Two equal rooms joined by two doors

The hard box 0 < x < 16, 0 < y < 6 has a thin hard wall at x = 8, open for 0 < y < 1 and 3 < y < 5. Bound the lowest levels of the continuum −∇².

Bounds, including those on the lowest level's shift, are rounded outwards (lower ones down, upper ones up). Gaps and the shift come from the printed numbers.

Without the wall, the first levels are 73π²/2304 = 0.3127 and 25π²/576 = 0.4283682. With the doors shut, the first is 25π²/576 = 0.4283682. At energy E, the mode sin qy with q = mπ/6 has κ = √(q² − E), and with unit value at the wall and zero at both ends, its slope drops there by D = 2κ coth 8κ.

Weinstein's method lowers the levels by relaxing ψ = 0 on the wall to the single condition ∫gψ dy = 0. Take g = 3 on (1, 1.25), 4 on (1.25, 2.75), 12 on (2.75, 3), 8 on (5, 5.25) and 1 on (5.25, 6), so that G = ∫g sin qy dy = [3 cos(q) + cos(5q/4) + 8 cos(11q/4) − 12 cos(3q) + 8 cos(5q) − 7 cos(21q/4) − cos(6q)]/q. At E = 0.409:

m | κ | D | G | G²/D ≤
1 | 0.36721i | −3.552 | 9.501 | −25.41
2 | 0.8292 | 1.658 | 3.898 | 9.17
3 | 1.4347 | 2.869 | 0.149 | 0.01
4 | 1.9944 | 3.989 | −5.939 | 8.85
5 | 2.5387 | 5.077 | 2.494 | 1.23
6 | 3.076 | 6.152 | −0.450 | 0.04
7 | 3.609 | 7.218 | −2.077 | 0.60
8 | 4.1397 | 8.279 | −1.671 | 0.34
9 | 4.669 | 9.338 | 0.604 | 0.04
10 | 5.197 | 10.39 | 3.886 | 1.46

The later terms add at most 2.97, for a total of at most −0.7. A negative total means that the constraint removes the one level below E, so λ₁ ≥ 0.409. From above, let ψ solve −∇²ψ = Eψ in each room. Across the doors it is piecewise linear, with 0 at the ends and 1 at 0.5, 6 at 3.5, 6 at 4 and 5 at 4.5. Its transform is F = [4 sin(q/2) − 2 sin(q) − 12 sin(3q) + 12 sin(7q/2) + 2 sin(4q) + 8 sin(9q/2) − 10 sin(5q)]/q². At E = 0.414:

m | κ | D | F | F²D ≤
1 | 0.373958i | −4.951 | 7.351 | −267.5
2 | 0.8262 | 1.6524 | −6.2044 | 63.7
4 | 1.993 | 3.986 | 5.133 | 105.1
5 | 2.5377 | 5.075 | −2.687 | 36.7
7 | 3.6083 | 7.217 | 1.567 | 17.8
8 | 4.139 | 8.278 | 0.296 | 0.8
10 | 5.196 | 10.39 | −0.627 | 4.1
11 | 5.724 | 11.45 | 1.042 | 12.5
13 | 6.776 | 13.55 | −0.746 | 7.6
14 | 7.302 | 14.60 | 0.320 | 1.5

The modes that the table skips have F = 0. The later terms add at most 5.6, for a total of at most −12.1. This has the sign of ∫|∇ψ|² − Eψ², so λ₁ ≤ 0.414. With several functions of each kind the sums become matrices, whose negative eigenvalues count the levels. The first row below starts afresh, with a constant g on each piece of wall and a single hat function in each door, and later rows subdivide these, most finely near the wall's tips. Levels that the first row already fixes to within 0.05% are left out.

functions g, ψ | λ₁ | λ₃ | λ₅ | λ₁'s gap/shift | time
2, 2 | 0.403 to 0.417 | 0.780 to 0.838 | 1.203 to 1.236 | 81% | 0.2 s
9, 7 | 0.4098 to 0.4122 | 0.8107 to 0.8202 | 1.225 to 1.230 | 14% | 0.2 s
16, 14 | 0.41069 to 0.41128 | 0.8142 to 0.8167 | 1.227 to 1.229 | 3.4% | 0.4 s
33, 31 | 0.410948 to 0.411000 | 0.8152 to 0.8155 | 1.227 to 1.228 | 0.30% | 0.7 s

The shift of λ₁ from the shut room is 0.01736 to 0.01743, and the table divides by the first. This shift is also the splitting from the lowest odd state, since that ignores the doors.